Casimir bounds for spins 1/2 on a centred truncated tetrahedron

All 13 sites have spin s = 1/2. H = Σ J Sᵢ·Sⱼ over 30 bonds:
J = 3 on 1–13, 2–13, 3–13, 4–13, 5–13, 6–13, 7–13, 8–13, 9–13, 10–13, 11–13, 12–13
J = 2 on the path 1–2–…–12, 1–11, 1–12, 2–4, 3–9, 5–7, 6–12, 8–10
Bound E₀, the lowest of its 8192 energies, by splitting H into solvable pieces.

Bounds are rounded outwards (lower ones down, upper ones up). Gaps, the slack and its shares come from the printed numbers.

If H is a sum of pieces, E₀ is at least the sum of their lowest eigenvalues. S(A) sums the spins on the sites A, so S(A)² = Σ s(s+1) + 2Σ Sᵢ·Sⱼ. Two such spins of sizes a and b, coupled to c (written a ⊗ b → c), have S(A)·S(B) = [c(c+1) − a(a+1) − b(b+1)]/2. Images are under the 24 symmetries generated by (1 2)(3 11)(4 12)(5 6)(9 10), (3 4)(5 9)(6 10)(7 8)(11 12) and (1 9 5)(2 3 4)(6 11 8)(7 12 10).

Minimizing each bond, E₀ ≥ −18×2×(1/2)×(1/2 + 1) − 12×3×(1/2)×(1/2 + 1) = −54. That would need S₁₃·S(1…12) = −12×0.75 = −9, below its minimum −3.5.

A star is a site with some of its neighbours. A linear program shares the couplings among stars:
  2 S₁₃·S(1…12) ≥ −2×(1/2)×(6 + 1) = −7
  S₁·S(2,11,12,13) ≥ −(1/2)×(2 + 1) = −1.5 [12 images]
Pairs in several pieces get their full J: 2×1 = 2 on 1–2, 1–11; 2 + 1 = 3 on 1–13 (and pairs equivalent by symmetry). So E₀ ≥ −7 − 12×1.5 = −25. No weights do better: ⟨Sᵢ·Sⱼ⟩ = −0.25 on 1–2; −23/48 on 1–11; −7/24 on 1–13 (and images) obeys all such inequalities at this energy. But it makes S(1,11,12,13)² = 3 + 2×(−3×23/48 − 3×7/24) = −1.625, below its minimum 0.

Adding triangles and tetrahedra:
  0.5 S(1,11,12,13)² ≥ 0; likewise S(2,3,4,13)², S(5,6,7,13)² and S(8,9,10,13)²
  S(1,2,13)² ≥ (1/2)×(3/2) = 0.75; likewise S(3,9,13)², S(4,5,13)², S(6,12,13)², S(7,8,13)² and S(10,11,13)²
  0.5 S(1,11,12)² ≥ 0.5×(1/2)×(3/2) = 0.375; likewise S(2,3,4)², S(5,6,7)² and S(8,9,10)²
Pairs in several pieces get their full J: 2×1 = 2 on 1–11; 2 + 1 = 3 on 1–13 (and pairs equivalent by symmetry). Subtract the squares' s(s+1) terms, 32×0.75 = 24. So E₀ ≥ 6×0.75 + 4×0.375 − 24 = −18. Bicliques such as S(1,13)·S(2,11,12) gain nothing.

S(A)², S(B)² and S(A)·S(B) commute, so mixed pieces are solvable too, bonded or not:
  (187/100) S₁₃·S(1…12) + (4/25) S(1…12)² is least at 1/2 ⊗ 2 → 3/2: (187/100)×(−3/2) + (4/25)×6 = −369/200
  −(13/100) S₁·S(3,4,6,10,13) + (3/200) S(3,4,6,10,13)² is least at 1/2 ⊗ 3/2 → 2: −(13/100)×(3/4) + (3/200)×(15/4) = −33/800 [12 images]
  −(1/100) S₁·S(6,7,8,10,13) + (1/200) S(6,7,8,10,13)² is least at 1/2 ⊗ 1/2 → 1: −(1/100)×(1/4) + (1/200)×(3/4) = 1/800 [12 images]
  −(2/25) S(1,2,3)·S(5,6,12) + (1/25) S(1,2,3)² + (3/200) S(5,6,12)² is least at 1/2 ⊗ 1/2 → 1: −(2/25)×(1/4) + (1/25)×(3/4) + (3/200)×(3/4) = 17/800 [24 images]
  −(1/25) S(1,11,12)·S(2,3,4) + (1/40) S(1,11,12)² + (1/40) S(2,3,4)² is least at 1/2 ⊗ 1/2 → 1: −(1/25)×(1/4) + (1/40)×(3/4) + (1/40)×(3/4) = 11/400 [6 images]
  (63/100) S₁·S(2,11,12,13) + (2/25) S(2,11,12,13)² is least at 1/2 ⊗ 1 → 1/2: (63/100)×(−1) + (2/25)×2 = −47/100 [12 images]
Pairs in several pieces get their full J: 2×63/100 + 8/25 + 4×2/25 + 4×3/100 + 2×1/100 − 1/25 = 2 on 1–2; 8/25 + 4/25 + 2/25 + 2×3/100 + 1/100 − 1/100 − 1/25 − 4×2/25 − 2×13/100 = 0 on 1–3; 8/25 + 3/100 + 1/100 − 1/25 − 4×2/25 = 0 on 1–5; 8/25 + 2×3/100 − 2×1/100 − 1/25 − 4×2/25 = 0 on 1–7; 2×63/100 + 8/25 + 4/25 + 2×2/25 + 3×1/20 + 3×3/100 + 2×1/100 − 2×2/25 = 2 on 1–11; 187/100 + 63/100 + 3×4/25 + 4×3/100 + 4×1/100 − 1/100 − 13/100 = 3 on 1–13 (and pairs equivalent by symmetry). Subtract the squares' s(s+1) terms, (591/50)×(3/4) = 1773/200. So E₀ ≥ −369/200 − 12×33/800 + 12×1/800 + 24×17/800 + 6×11/400 − 12×47/100 − 1773/200 = −3231/200.

Any state's mean energy bounds E₀ from above. A collinear state with 2, 3, 5, 6, 8, 9, 11, 12 down frustrates 1–13, 2–3, 3–9, 4–13, 5–6, 6–12, 7–13, 8–9, 10–13, 11–12 and gives −8×0.75 − 12×0.5 + 6×0.5 + 4×0.75 = −6. In a coupled state Sᵢ acts as gᵢS(A) (projection theorem), with g = 1 at first. Joining A to B adds the energy K times the product S(A)·S(B), where K = Σ J gᵢgⱼ over the bonds between them:
  Align S(1,4) to 1: g = 1/2.
  Align S(8,11) to 1: g = 1/2.
  Align S(12,13) to 1: g = 1/2, inner bonds 3×0.25 = 0.75.
  S₅ with S₇, 1/2 ⊗ 1/2 → 0: product (0 − 0.75 − 0.75)/2 = −0.75, K = 2, energy −1.5.
  S₃ with S₉, 1/2 ⊗ 1/2 → 0: product (0 − 0.75 − 0.75)/2 = −0.75, K = 2, energy −1.5.
  S(8,11) with S₁₀, 1 ⊗ 1/2 → 1/2: product (0.75 − 2 − 0.75)/2 = −1, K = 2×2×(1/2) = 2, energy −2; g scales by (2 − 1)/0.75 = 4/3 and −1/3.
  S(1,4) with S₂, 1 ⊗ 1/2 → 1/2: product (0.75 − 2 − 0.75)/2 = −1, K = 2×2×(1/2) = 2, energy −2; g scales by (2 − 1)/0.75 = 4/3 and −1/3.
  S₆ with S(8,10,11), 1/2 ⊗ 1/2 → 1: product (2 − 0.75 − 0.75)/2 = 0.25, K = 0, energy 0; g scales by 1/2 and 1/2.
  S(1,2,4) with S(6,8,10,11), 1/2 ⊗ 1 → 3/2: product (3.75 − 0.75 − 2)/2 = 0.5, K = 2×(1/3)×(2/3) = 4/9, energy 2/9; g scales by (0.75 + 0.5)/3.75 = 1/3 and 2/3.
  S(1,2,4,6,8,10,11) with S(12,13), 3/2 ⊗ 1 → 1/2: product (0.75 − 3.75 − 2)/2 = −2.5, K = 2×2×(2/9)×(1/2) + 4×3×(2/9)×(1/2) + 2×3×(−1/9)×(1/2) + 2×(1/3)×(1/2) + 3×(1/3)×(1/2) = 41/18, energy −205/36.
So E₀ ≤ 0.75 − 2×1.5 − 2×2 + 2/9 − 205/36 = −211/18, with S = 1/2 carried by S(1,2,4,6,8,10,11,12,13).

method | certified E₀ | relative gap to −13.026
30 bonds | ≥ −54.000 | 315%
+ 4215 stars | ≥ −25.000 | 92%
+ 26 triangles and tetrahedra | ≥ −18.000 | 38%
+ 48 bicliques | ≥ −18.000 | 38%
67 pieces as above | ≥ −16.155 | 24%
best mixed pieces found on pairs, ≤ 6 connected sites, stars or bicliques (<0.1 s) | ≥ −16.024 | 23%
SDP, ⟨O†O⟩ ≥ 0 for O linear in the spins (6 moments, <0.1 s) | ≥ −22.051 | 69%
SDP, O quadratic (113 moments, 0.2 s) | ≥ −13.862 | 6.4%
collinear | ≤ −6.000 | 54%
coupled | ≤ −11.722 | 10%
diagonalization (blocks ≤ 572, 0.2 s) | −13.027 to −13.026 | 0

Uncertified ⟨Sᵢ·Sⱼ⟩, averaged over images, in one of the degenerate ground states (coupled state in brackets): −0.464 (−0.361) on 1–2, −0.186 (−0.183) on 1–11, −0.083 (−0.083) on 1–13. The last split's slack, −13.026 + 16.155 = 3.129, divides among its pieces by how far their means in that state (from unrounded correlations) exceed their minima:
piece | mean | minimum | share with images
0.63 S₁·S(2,11,12,13) + 0.08 S(2,11,12,13)² | −0.377 | −0.47 | 36%
−0.08 S(1,2,3)·S(5,6,12) + 0.04 S(1,2,3)² + 0.015 S(5,6,12)² | 0.058 | 17/800 | 28%
−0.13 S₁·S(3,4,6,10,13) + 0.015 S(3,4,6,10,13)² | 0.004 | −33/800 | 17%
1.87 S₁₃·S(1…12) + 0.16 S(1…12)² | −1.55 | −1.845 | 9%
−0.04 S(1,11,12)·S(2,3,4) + 0.025 S(1,11,12)² + 0.025 S(2,3,4)² | 0.065 | 0.0275 | 7%
−0.01 S₁·S(6,7,8,10,13) + 0.005 S(6,7,8,10,13)² | 0.007 | 1/800 | 2%
Rounding makes the shares total 99%.

Diagonalization finds S = 1/2 for the ground state. It puts other total spins, led by 3/2, above −12.553, so at least 0.473 higher.